Ten neutrons in the 0k17/2 shell with J = 0 and J = 16 pairing: bounds on the lowest I = 1 level

Ten neutrons occupy one j = 17/2 orbit, a finite basis of 18 states. In MeV,
H = −n₀ − 0.25 n₁₆,
where n_J counts the pairs of angular momentum J = 0, 2, …, 16. Bound E, the lowest of the ten levels with total spin I = 1.

Bounds are rounded outwards (lower ones down, upper ones up), and the certificate's collected terms down. Gaps and percentages come from the printed numbers.

⟨H⟩ depends only on the mean n_J ≥ 0, so minimizing it under any conditions that every state obeys bounds E from below. There are 10·9/2 = 45 pairs, so E ≥ 45·(−1) = −45. Written as a sum over pairs, I² fixes X = 6 n₂ + 20 n₄ + 42 n₆ + 72 n₈ + 110 n₁₀ + 156 n₁₂ + 210 n₁₄ + 272 n₁₆ at I(I + 1) + 10·8·j(j + 1) = 2 + 6460 = 6462. These sum rules give −27.19, at n₀ ≈ 21.24 and n₁₆ ≈ 23.76.

The square of the rank-k multipole operator (k = 2, …, 17) can't be negative. Recoupled into pairs, it is G_k = 10 + 2 Σ R_k(J) n_J ≥ 0, with R_k(J) = −18{17/2 17/2 J; 17/2 17/2 k} (a 6j symbol). The eight holes form pairs too. In a channel of w = 2J + 1 states, reordering the operators counts h_J = n_J + w(1 − 2·10/18) ≥ 0 of them, so n₀ ≥ 1/9, n₂ ≥ 5/9, n₄ ≥ 1, n₆ ≥ 13/9, n₈ ≥ 17/9, n₁₀ ≥ 7/3, n₁₂ ≥ 25/9, n₁₄ ≥ 29/9 and n₁₆ ≥ 11/3. With v particles unpaired (the seniority), the quasi-spin Casimir gives n₀ = (10 − v)(10 − v)/36. The levels divide into 4 with v = 6 and 6 with v = 8, so n₀ ≤ 4/9.

Of these 26 inequalities the minimum violates 16. Each step imposes the violated one that raises the bound most. Only the closest runners-up are named, and bounds come from the unrounded minima.
1. Imposing n₀ ≤ 4/9 gives E ≥ −6.27, at n₀ = 4/9, n₂ ≈ 21.27 and n₁₆ ≈ 23.29. In its place, G₁₇ (which was −32) would give −9.10, G₇ (which was −43) would give −12.40 and G₃ (which was −42) would give −13.46.
2. G₃ = 10 − (9044 n₀ + 7091 n₂ + 3241 n₄ − 994 n₆ − 3766 n₈ − 3595 n₁₀ − 329 n₁₂ + 3640 n₁₄ + 1904 n₁₆)/4522 is −34.0 there. Imposing G₃ ≥ 0 gives E ≥ −5.59, at n₀ = 4/9, n₄ ≈ 6.13, n₆ ≈ 17.88 and n₁₆ ≈ 20.55. In its place, n₁₄ ≥ 29/9 would give −5.65, G₁₇ (which was −21) would give −5.68 and n₁₂ ≥ 25/9 would give −5.88.
3. Imposing n₁₄ ≥ 29/9 gives E ≥ −4.95, at n₀ = 4/9, n₄ ≈ 4.33, n₆ ≈ 18.98, n₁₄ = 29/9 and n₁₆ ≈ 18.02. In its place, G₄ (which was −20) would give −5.04.
4. G₄ = 10 + (14212 n₀ + 9229 n₂ + 763 n₄ − 5474 n₆ − 5126 n₈ + 935 n₁₀ + 5489 n₁₂ + 440 n₁₄ − 6256 n₁₆)/7106 is −18.9 there. Imposing G₄ ≥ 0 gives E ≥ −4.46, at n₀ = 4/9, n₂ ≈ 8.61, n₈ ≈ 12.15, n₁₀ ≈ 4.55, n₁₄ = 29/9 and n₁₆ ≈ 16.02. In its place, n₁₂ ≥ 25/9 would give −4.62.
5. G₅ ≈ 10 − 2 n₀ − 0.983 n₂ + 0.4206 n₄ + 0.8345 n₆ + 0.0042 n₈ − 0.7209 n₁₀ − 0.0181 n₁₂ + 0.707 n₁₄ − 0.9303 n₁₆ is −15.2 there. Imposing G₅ ≥ 0 gives E ≥ −4.09, at n₀ = 4/9, n₄ ≈ 11.14, n₆ ≈ 4.09, n₁₀ ≈ 8.12, n₁₂ ≈ 3.41, n₁₄ = 29/9 and n₁₆ ≈ 14.58. In its place, n₁₂ ≥ 25/9 would give −4.30.
6. G₆ ≈ 10 + 2 n₀ + 0.6347 n₂ − 0.7703 n₄ − 0.4437 n₆ + 0.6201 n₈ + 0.2212 n₁₀ − 0.6705 n₁₂ + 0.518 n₁₄ − 0.7248 n₁₆ is −8.9 there. Imposing G₆ ≥ 0 gives E ≥ −3.98, at n₀ = 4/9, n₂ ≈ 5.13, n₆ ≈ 9.58, n₈ ≈ 4.42, n₁₀ ≈ 1.52, n₁₂ ≈ 6.56, n₁₄ = 29/9 and n₁₆ ≈ 14.13. In its place, G₁₆ (which was −2.2) would give −4.07.
7. G₇ ≈ 10 − 2 n₀ − 0.2706 n₂ + 0.8762 n₄ − 0.1587 n₆ − 0.5775 n₈ + 0.556 n₁₀ − 0.1241 n₁₂ − 0.1484 n₁₄ − 0.4522 n₁₆ is −3.19 there. Imposing G₇ ≥ 0 gives E ≥ −3.96, at n₀ = 4/9, n₂ ≈ 3.11, n₄ ≈ 5.71, n₆ ≈ 2.68, n₈ ≈ 8.96, n₁₂ ≈ 6.63, n₁₄ ≈ 3.44 and n₁₆ ≈ 14.02. In its place, n₁₀ ≥ 7/3 would give −3.97.
8. Imposing n₁₀ ≥ 7/3 gives E ≥ −3.94, at n₀ = 4/9, n₂ ≈ 4.0722, n₄ ≈ 2.6479, n₆ ≈ 7.0452, n₈ ≈ 5.0912, n₁₀ = 7/3, n₁₂ ≈ 5.6744, n₁₄ ≈ 3.7386 and n₁₆ ≈ 13.9528.
Now all 26 hold, and n₁₄ ≥ 29/9 is no longer tight. For a certificate, subtract the conditions with rounded multipliers, collect terms, and give all 45 pairs the lowest coefficient:
H ≥ H − 0.999 (4/9 − n₀) − 0.0415 G₃ − 0.0731 G₄ − 0.0736 G₅ − 0.0435 G₆ − 0.0122 G₇ − 0.0076 h₁₀ + 0.000303 (X − 6462)
≥ −4.8233 + 0.0204 n₀ + 0.0199 n₂ + 0.0198 n₄ + 0.0197 n₆ + 0.0197 n₈ + 0.0197 n₁₀ + 0.0197 n₁₂ + 0.0197 n₁₄ + 0.0197 n₁₆
≥ −4.8233 + 45·0.0197 ≥ −3.94.
Leaving out one group at a time, the linear program falls to −5.93 without seniority, to −4.82 without the odd-rank G_k, to −4.46 without the even-rank G_k and to −3.96 without the hole pairs.

Trial states in this sector bound E from above. One of greatest G₂, with n_J ≈ 0.17, 2.25, 3.25, 4.73, 4.99, 6.15, 6.73, 7.28, 9.45, gives E ≤ −2.53. The best I = 1 vector in 1,502 determinants (2 s), with n_J ≈ 0.43, 1.37, 2.78, 4.64, 5.87, 6.63, 7.16, 7.28, 8.84, gives E ≤ −2.63. The best vector's excess of 1.31 MeV over −3.94 comes from the certificate's terms (multiplier times value in the unrounded state), led by 0.0736·4.88 for G₅ (27%), 0.0731·4.18 for G₄ (23%), 0.0415·7.13 for G₃ (23%), 0.0435·5.19 for G₆ (17%) and 0.0122·4.80 for G₇ (4%). The other 6% is rounding and smaller terms.

For O of the form a†a†a† (T1) or a†a†a (T2), the three-body terms of O†O + OO† ≥ 0 cancel, which leaves 46 matrix conditions on the n_J, of size ≤ 9. Step 8 violates 30, above all T2 at rank 11/2. That one implies 10 n₀ + 11 n₂ + 11 n₄ + 11 n₆ + 18 n₈ + 11 n₁₀ + n₁₂ + 83 n₁₄ − 71 n₁₆ ≥ 0, where step 8 has −401, and this cut alone gives −3.58. With all 46, a minimum (uncertified) has n_J ≈ 0.44, 2.80, 3.94, 5.04, 4.87, 4.82, 5.12, 6.63, 11.33.
conditions | E ≥ | gap | time
sum rules | −27.19 | 2456% | <1 ms
linear program | −3.94 | 131% | 4 ms
+ T1 | −3.35 | 72% | 40 ms
+ T2 | −3.28 | 65% | 90 ms
Gaps to the upper bound are shares of the 1 MeV spread of the pair energies. So −3.28 ≤ E ≤ −2.63 MeV, with the lower bound from the T2 row, whose own certificate isn't printed.

Nearby spins have these numbers of levels, two lower bounds and upper bound.
I | levels | linear program | + T1, T2 | E ≤
0 | 12 | −5.93 | −5.18 | −5.15
1 | 10 | −3.94 | −3.28 | −2.63
2 | 32 | −5.27 | −4.60 | −4.31
3 | 30 | −4.50 | −3.84 | −3.32
4 | 51 | −5.27 | −4.60 | −3.99
5 | 48 | −4.50 | −3.85 | −3.43
6 | 66 | −5.28 | −4.61 | −4.02
7 | 61 | −4.51 | −3.87 | −3.47
The ground state lies at or below −5.15. Run on all 40 possible spins, listed or not, the linear program leaves I = 0, 2, 4, 6, 8, 10, 12, 14 or 16 for it, the least bound among the rest being −4.74 at I = 28. Adding T1 and T2 proves that I = 0, the least bound among the rest being −4.74 at I = 28, where only the linear program was run.